The spin of four strongly repelling electrons on a six-dot piece of the triangular lattice

The dots, with one orbital each, lie on a triangular grid:

       1   2
 3   4   5   6

The eight nearest-neighbour bonds are 1–2, 3–4–5–6, 1–4, 1–5, 2–5 and 2–6. The Hamiltonian is H = −t Σ hᵢⱼ + U Σ nᵢ↑nᵢ↓, where hᵢⱼ = Σσ (c†ᵢσ cⱼσ + h.c.) hops along a bond. Here t = 1, so energies are in units of t.

This finite Hubbard model holds four electrons, and E(S) is its lowest energy with total spin S. Which spin does the ground state have at large U, and from which U on can that be proved?

Each U that suffices for the proof is rounded up, as are bounds marked ≤. Ratios come from the printed numbers.

The one-electron levels are −2.9809, −1.0420, 0, 0.7062, 1.5371 and 1.7796. The fully polarized state fills the lowest four, for an energy of −3.3167 at any U. Let T be the hopping, P project on states with no doubly occupied dot, and Q = 1 − P. At U = ∞ only PTP is left.

S | multiplets in P | in Q | lowest of T | lowest of PTP
0 | 30 | 75 | −8.0458 | −4.14232
1 | 45 | 60 | −7.0038 | −4.12875
2 | 15 | 0 | −3.3167 | −3.31669

The singlet wins at U = ∞, and since that state feels no repulsion, its energy E* ≈ −4.14232 is an upper bound at every U. For another spin, let γ be the height of PTP above E*, and κ the depth of T below E*, so that Q(H − E*)Q ≥ U − κ. With B = QTP, the Schur complement shows that this spin lies above E* once U > κ + ‖B(PTP − E*)⁻¹B†‖, and more crudely once U > κ + ‖B‖²/γ. For S = 1 the crude value is about 2.8615 + 13.51/0.01357. Keeping all of QHQ gives the exact U at which the spin passes E*. Each value is rounded up and verified (0.01 s in all), and covers every larger U. S = 2 has no states in Q, and stays above E*.

S | κ | γ | ‖B‖² | U that suffices: crude | with the resolvent | with all of QHQ
1 | 2.8615 | 0.01357 | 13.51 | 999 | 909 | 904

So the ground state is a singlet for every U ≥ 904. The crude test asks for 1.11 times that, and the resolvent for 1.01 times. The singlet's own energy is lower at finite U, and an upper bound found at one U holds for all smaller U. Using it in place of E* extends the proof a step at a time.

from U | E(0) ≤ | first other spin to reach it | proved down to U
904 | −4.1580 | 1 | 419
419 | −4.1762 | 1 | 257
257 | −4.1974 | 1 | 177
177 | −4.2221 | 1 | 130
130 | −4.2506 | 1 | 98.7
98.7 | −4.2844 | 1 | 76.8
76.8 | −4.3239 | 1 | 60.8
60.8 | −4.3703 | 1 | 48.7

Together these prove S = 0 for all U ≥ 48.7, where we stop. Uncertified values of E(S) − E*, for the spins that depend on U, are:

U | S = 0 | S = 1
10 | −1.160 | −0.945
20 | −0.648 | −0.532
50 | −0.276 | −0.222
100 | −0.140 | −0.107
200 | −0.071 | −0.047
500 | −0.028 | −0.011
1000 | −0.014 | 0.001

Other electron numbers N < 6 go the same way.

N | E* | other S | κ | γ | ‖B‖² | U with the resolvent | with all of QHQ
2 | −4.5403 (S = 0) | 1 | −0.5174 | 0.5174 | 0.00 | 0 | 0
3 | −4.8757 (S = 1/2) | 3/2 | −0.8528 | 0.8528 | 0.00 | 0 | 0
5 | −2.6448 (S = 1/2) | 3/2 | 3.6528 | 0.1126 | 13.14 | 119 | 114
5 | the same | 5/2 | −0.8652 | 0.8652 | 0.00 | 0 | 0